Two-sided bounds on the ionization energies of oxalyl chloride

Oxalyl chloride, C₂Cl₂O₂, has the SMILES ClC(=O)C(Cl)=O, whose order numbers its heavy atoms. It is held planar, with these (y, z) in Å and their images under (y, z) → (−y, −z): Cl1 (0.65, 2.05), C2 (−0.40, 0.66), O3 (−1.59, 0.71). Ĥ is the Coulomb Hamiltonian of 10 electrons (52 more are frozen) in 9 orbitals: 12bu² 3bg² 3au² 12ag² 13ag² of Hartree–Fock (RHF) in cc-pVDZ, and the span of their 4 most occupied MP2 natural virtuals. Its rounded integrals define a finite-basis problem, not the continuum one. Energies are in eV, with totals counted from E(RHF) = −1144.464 Eh. The Fock levels are 12bu −13.95, 3bg −13.62, 3au −13.34, 12ag −13.31, 13ag −12.76, 4au 6.11, 13bu 10.45, 4bg 15.23 and 14ag 17.21. Percentages are uncertified weights of vectors in excitations i → a of the RHF determinant (only the largest are listed).

ψ is the lowest of 1368 ¹Ag states (in C₂h). Bound the vertical ionization energies I₁ ≤ I₂ ≤ …, counted within each symmetry, to ²Ag, ²Au and ²Bg states of C₂Cl₂O₂⁺ in the same orbitals, with trial spaces of up to n + 1 holes and n particles (1h, 2h1p, …) and sharp floors under higher levels. Bounds are rounded outwards. Widths are taken from the printed bounds; other table entries, intermediate steps and diagnostics use unrounded values.

As exceptions, the intervals for I + ε and comparisons between bounds come from the printed numbers. In the tables, the Ritz value θ₁ is an upper bound, and so is rounded up.

A converged Temple bound fixes ψ's energy at −0.6419. Counted from there, Ritz values θ_j are upper bounds on I_j. Let W be the Gram matrix of their residuals, with W₁₁ = σ₁². Let β_m be level m + 1, rounded down after an untimed diagonalization and proved by a Cholesky factorization, so that I_(m+1) ≥ β_m. If θ_m < β_m, the eigenvalues of the m×m matrix θ_j δ_jk − W_jk/√((β_m − θ_j)(β_m − θ_k)) are lower bounds on I₁ to I_m (Lehmann; Temple for m = 1).

²Ag has 2220 states, beginning with 92% 13ag hole, 92% 12ag hole, 37% 3au 13ag → 4au and 51% 3au 13ag → 4au, and β₁ = 13.07, β₂ = 23.07 and β₃ = 24.14. The bare 13ag hole has θ = 12.762 + 0.642, and 11% of its variance is from 2h1p terms; its largest part is 14% 3bg 3au 13ag → 4au 4bg. At 3h2p, θ₁ = 12.719, θ₂ = 13.089, W₁₁ = 0.7017, W₂₂ = 1.005 and |W₁₂| = 0.2642. Temple gives I₁ ≥ 12.719 − 0.7017/(13.07 − 12.719) ≈ 10.71. For m = 2 the diagonal is 12.719 − 0.7017/10.351 = 12.65 and 13.089 − 1.005/9.981 = 12.99, and the coupling 0.2642/√(10.351×9.981) = 0.0260, so I₁ ≥ 12.64 and I₂ ≥ 12.99.
space | size | ms | θ₁ | σ₁ | I₁ ≥ (m = 1) | I₁ ≥ (m = 2) | I₁ ≥ (m = 3) | I₂ without β₁
1h | 2 | 8 | 13.41 | 4.72 | – | 10.66 | – | [11.24, 13.96]
2h1p | 27 | 8 | 13.24 | 4.36 | – | 11.26 | −10.88 | [11.73, 13.56]
3h2p | 205 | 8 | 12.720 | 0.838 | 10.717 | 12.649 | 10.904 | [12.990, 13.090]
4h3p | 730 | 45 | 12.714 | 0.594 | 11.725 | 12.678 | 12.682 | [13.050, 13.076]
5h4p | 1490 | 340 | 12.7081 | 0.0687 | 12.6950 | 12.7076 | 12.7076 | [13.0710, 13.0719]
At 4h3p, m = 3 is 31 times as tight as Temple.

²Au has 2200 states, beginning with 98% 3au hole, 48% 12ag 13ag → 4au, 50% 3au² → 4au and 93% 12ag 13ag → 4au, and β₁ = 23.14, β₂ = 23.53 and β₃ = 24.00. The bare 3au hole has θ = 13.341 + 0.642, and 16% of its variance is from 2h1p terms; its largest part is 11% 12bu 3au 12ag → 13bu 14ag. At 2h1p, Temple gives I₁ ≥ 13.793 − 4.219²/(23.14 − 13.793) ≈ 11.88.
space | size | ms | θ₁ | σ₁ | I₁ ≥ (m = 1) | I₁ ≥ (m = 2) | I₁ ≥ (m = 3)
1h | 1 | 6 | 13.99 | 4.71 | 11.55 | – | –
2h1p | 26 | 13 | 13.80 | 4.22 | 11.88 | – | –
3h2p | 200 | 14 | 13.324 | 0.755 | 13.265 | −36.351 | −38.440
4h3p | 725 | 61 | 13.319 | 0.513 | 13.291 | 13.292 | 13.293
5h4p | 1475 | 360 | 13.3147 | 0.0545 | 13.3143 | 13.3143 | 13.3143
At 3h2p, m = 3 is 880 times looser than Temple.

²Bg has 2200 states, beginning with 98% 3bg hole, 48% 12bu 12ag → 4au, 81% 12bu 13ag → 4au and 49% 12bu 13ag → 4au, and β₁ = 23.50, β₂ = 24.74 and β₃ = 24.94. The bare 3bg hole has θ = 13.621 + 0.642, and 16% of its variance is from 2h1p terms; its largest part is 11% 12bu 3bg 12ag → 13bu 14ag. At 2h1p, Temple gives I₁ ≥ 14.079 − 4.236²/(23.50 − 14.079) ≈ 12.17.
space | size | ms | θ₁ | σ₁ | I₁ ≥ (m = 1) | I₁ ≥ (m = 2) | I₁ ≥ (m = 3)
1h | 1 | 4 | 14.27 | 4.69 | 11.87 | – | –
2h1p | 26 | 8 | 14.08 | 4.24 | 12.17 | −13.21 | –
3h2p | 200 | 9 | 13.610 | 0.786 | 13.546 | 13.553 | –
4h3p | 725 | 42 | 13.603 | 0.509 | 13.576 | 13.579 | 13.579
5h4p | 1475 | 400 | 13.5990 | 0.0612 | 13.5986 | 13.5986 | 13.5986
At 2h1p, m = 2 is 14 times looser than Temple.

The best bounds, including those from β, compare with Koopmans' theorem (ε is the Fock level, as rounded) as follows, for the distinct tabulated levels enclosed to within 2 eV:
state | largest part | I | width/I | Koopmans' −ε | I + ε
1 ²Ag | 92% 13ag hole | [12.7076, 12.7081] | 0.0039% | 12.76 | [−0.0524, −0.0519]
2 ²Ag | 92% 12ag hole | [13.0710, 13.0719] | 0.0069% | 13.31 | [−0.2390, −0.2381]
1 ²Au | 98% 3au hole | [13.3143, 13.3147] | 0.0030% | 13.34 | [−0.0257, −0.0253]
1 ²Bg | 98% 3bg hole | [13.5986, 13.5990] | 0.0029% | 13.62 | [−0.0214, −0.0210]